Temple and Schur bounds for Ni₆ as a singly bridged pair of triangles

All 6 sites are Ni²⁺ (s = 1). H = Σ J Sᵢ·Sⱼ over 7 bonds (model values, cm⁻¹):
J = 8 on 1–2, 1–3, 2–3, 4–5, 4–6, 5–6
J = −3 on 3–4
Bound E(S), the lowest energy of total spin S, and find the ground state's spin.

Bounds are rounded outwards (lower ones down, upper ones up), and the squared elements w and the terms of Schur's sum are rounded up. Errors and differences come from the printed numbers.

With S(…) summing spins, H is H₀ = 8 S₁·S₃ + 8 S(1,3)·S₂ + 8 S₄·S₆ + 8 S(4,6)·S₅ plus V = −3 S₃·S₄. If S(1,3), S(1,2,3), S(4,6) and S(4,5,6) have spins a, b, c and d, H₀ has Kambe's levels ε = 4 b(b+1) + 4 d(d+1) − 48. Also −3 S₃·S₄ ≥ −3×1×1 = −3.

By Weyl, a sector's nth level is at least its nth ε − 3; ρ is this bound for n = 2. Its first Kambe state has ⟨H⟩ = η ≥ E, where each bond of V adds J × projection factors × the dot product of the groups it joins. V's squared elements w to other states follow from 6j symbols, and only nonzero ones are listed. Temple gives E ≥ η − Σw/(ρ − η) if η < ρ. The Schur complement gives E ≥ L if L < ρ and Σ w/(ε − 3 − L) ≤ η − L.

S = 0, 15 multiplets: (a, b, c, d) = (1, 0, 1, 0) at ε = −48, (0, 1, 0, 1) at −32, (0, 1, 1, 1) at −32, (0, 1, 2, 1) at −32, …
  η = −48 + 0 = −48, and ρ = −35.
  To (0, 1, 0, 1) at −32: w = 3²×4/27 < 1.3334
  To (0, 1, 1, 1) at −32: w = 3²×1/9 = 1
  To (0, 1, 2, 1) at −32: w = 3²×5/27 < 1.6667
  To (1, 1, 0, 1) at −32: w = 3²×1/9 = 1
  To (1, 1, 1, 1) at −32: w = 3²×1/12 = 0.75
  To (1, 1, 2, 1) at −32: w = 3²×5/36 = 1.25
  To (2, 1, 0, 1) at −32: w = 3²×5/27 < 1.6667
  To (2, 1, 1, 1) at −32: w = 3²×5/36 = 1.25
  To (2, 1, 2, 1) at −32: w = 3²×25/108 < 2.0834
  Temple: E ≥ −48 − 12.0002/13 ≥ −48.924.
  Schur: L = −48.866 works, as 1.3334/13.866 + 1/13.866 + 1.6667/13.866 + 1/13.866 + 0.75/13.866 + 1.25/13.866 + 1.6667/13.866 + 1.25/13.866 + 2.0834/13.866 ≤ 0.09617 + 0.07212 + 0.12021 + 0.07212 + 0.05409 + 0.09015 + 0.12021 + 0.09015 + 0.15026 = 0.86548 ≤ 0.866.

S = 1, 36 multiplets: (a, b, c, d) = (1, 0, 0, 1) at ε = −40, (1, 0, 1, 1) at −40, (1, 0, 2, 1) at −40, (0, 1, 1, 0) at −40, …
  η = −40 + 0 = −40. The lowest ε is degenerate, so Weyl's E ≥ −43 stands.

Diagonalization certifies −48.66326 ≤ E(0) ≤ −48.66325. Errors from that upper end, relative to η − E ≈ −48 + 48.66325 = 0.66325, with Schur and Ritz keeping the lowest Kambe states exactly:
  Weyl: ≥ −51 (352%)
  Temple: ≥ −48.924 (39%)
  1 state: ≥ −48.866 (31%), ≤ −48 (100%)
  10 states: ≥ −48.66367 (0.063%), ≤ −48.6607 (0.38%)
  14 states: ≥ −48.66326 (<0.01%), ≤ −48.66325 (<0.01%)
Second-order perturbation theory, −48 − 1.3334/16 − 1/16 − 1.6667/16 − 1/16 − 0.75/16 − 1.25/16 − 1.6667/16 − 1.25/16 − 2.0834/16 ≈ −48.750, is too low by 13% of η − E.

For other spins Weyl gives E(2) ≥ −35 from (0, 1, 0, 1), E(3) ≥ −19 from (0, 1, 1, 2), E(4) ≥ −3 from (1, 2, 1, 2), and no less for the rest. So S = 0 is lowest, by between −43 + 48.66325 = 5.66325 and −40 + 48.66326 = 8.66326 cm⁻¹.